Ground state of 4 logarithmic charges on the interval (−1, 1) beside 3 fixed charges

4 classical unit charges move on the interval (−1, 1), with the pair energy −ln|x − x′|. Each also has the energy U(x) = −2 ln|x + 1| − 5 ln|x| − 5 ln|x − 1|, from a charge 2 fixed at −1, a charge 5 fixed at 0 and a charge 5 fixed at 1. Find the lowest energy E₀, and how many charges lie on each side of 0.

Bounds, including the cost of any other n, are rounded outwards (lower ones down, upper ones up). Gaps come from the printed bounds.

With the order fixed, and the number n of charges left of 0, every term is convex, so the energy lies above its tangent plane and a stationary point is that sector's minimum. Following Stieltjes, let y = Π(x − x_i). The force on x_i from the other mobile charges is y″/(2y′), and must equal U′ = −2/(x + 1) − 5/x − 5/(x − 1). So (x³ − x)y″ + (24x² + 6x − 10)y′ vanishes at all 4 zeros of y, and is a multiple of y. The leading power fixes the factor as 108x + λ, with λ still free.

Moving 108xy to the left leaves a tridiagonal eigenvalue problem for λ:
1 ↦ −108x
x ↦ −84x² + 6x − 10
x² ↦ −58x³ + 12x² − 22x
x³ ↦ −30x⁴ + 18x³ − 36x²
x⁴ ↦ 24x⁴ − 52x³
The leading minors of λ minus this matrix, by the three-term recursion, are
λ
λ² − 6λ − 1080
λ³ − 18λ² − 2856λ + 12960
λ⁴ − 36λ³ − 4620λ² + 76896λ + 2021760
λ⁵ − 60λ⁴ − 5316λ³ + 215856λ² + 4631616λ − 68739840

The last has 5 real roots. Each gives a y with a different n, as isolating its zeros in interval arithmetic shows, so every sector is covered. Σx and E use the unrounded zeros.
λ | Σx | zeros | n | E, at least
−60.597 | −2.82 | −0.912, −0.798, −0.648, −0.461 | 4 | 17.4075
−24.977 | −1.633 | −0.896, −0.757, −0.566, 0.586 | 3 | 15.619777
10.926 | −0.436 | −0.869, −0.687, 0.456, 0.665 | 2 | 18.0574
47.939 | 0.798 | −0.82, 0.361, 0.542, 0.714 | 1 | 24.7186
86.71 | 2.09 | 0.29, 0.448, 0.602, 0.75 | 0 | 35.8552
Each sector attains its E, so 15.619777 ≤ E₀ ≤ 15.619778, with n = 3. Any other n costs at least 1.7 more. For n = 3, y ≈ x⁴ + 1.633x³ + 0.3132x² − 0.5618x − 0.2249.

Cluster bounds, for comparison. Averaging over all subsets of m charges, E is 12/(m(m − 1)) times the mean energy of a subset in the weaker field tU, with t = (m − 1)/3. The same equation gives a subset's minimum. The last column is the gap per pair, relative to the unit coupling.
m | t | best positions | minimum | factor | lower bound | gap
2 | 1/3 | −0.818, 0.583 | 2.18809 | 6 | 13.128 | 42%
3 | 2/3 | −0.874, −0.642, 0.585 | 7.29441 | 2 | 14.588 | 17%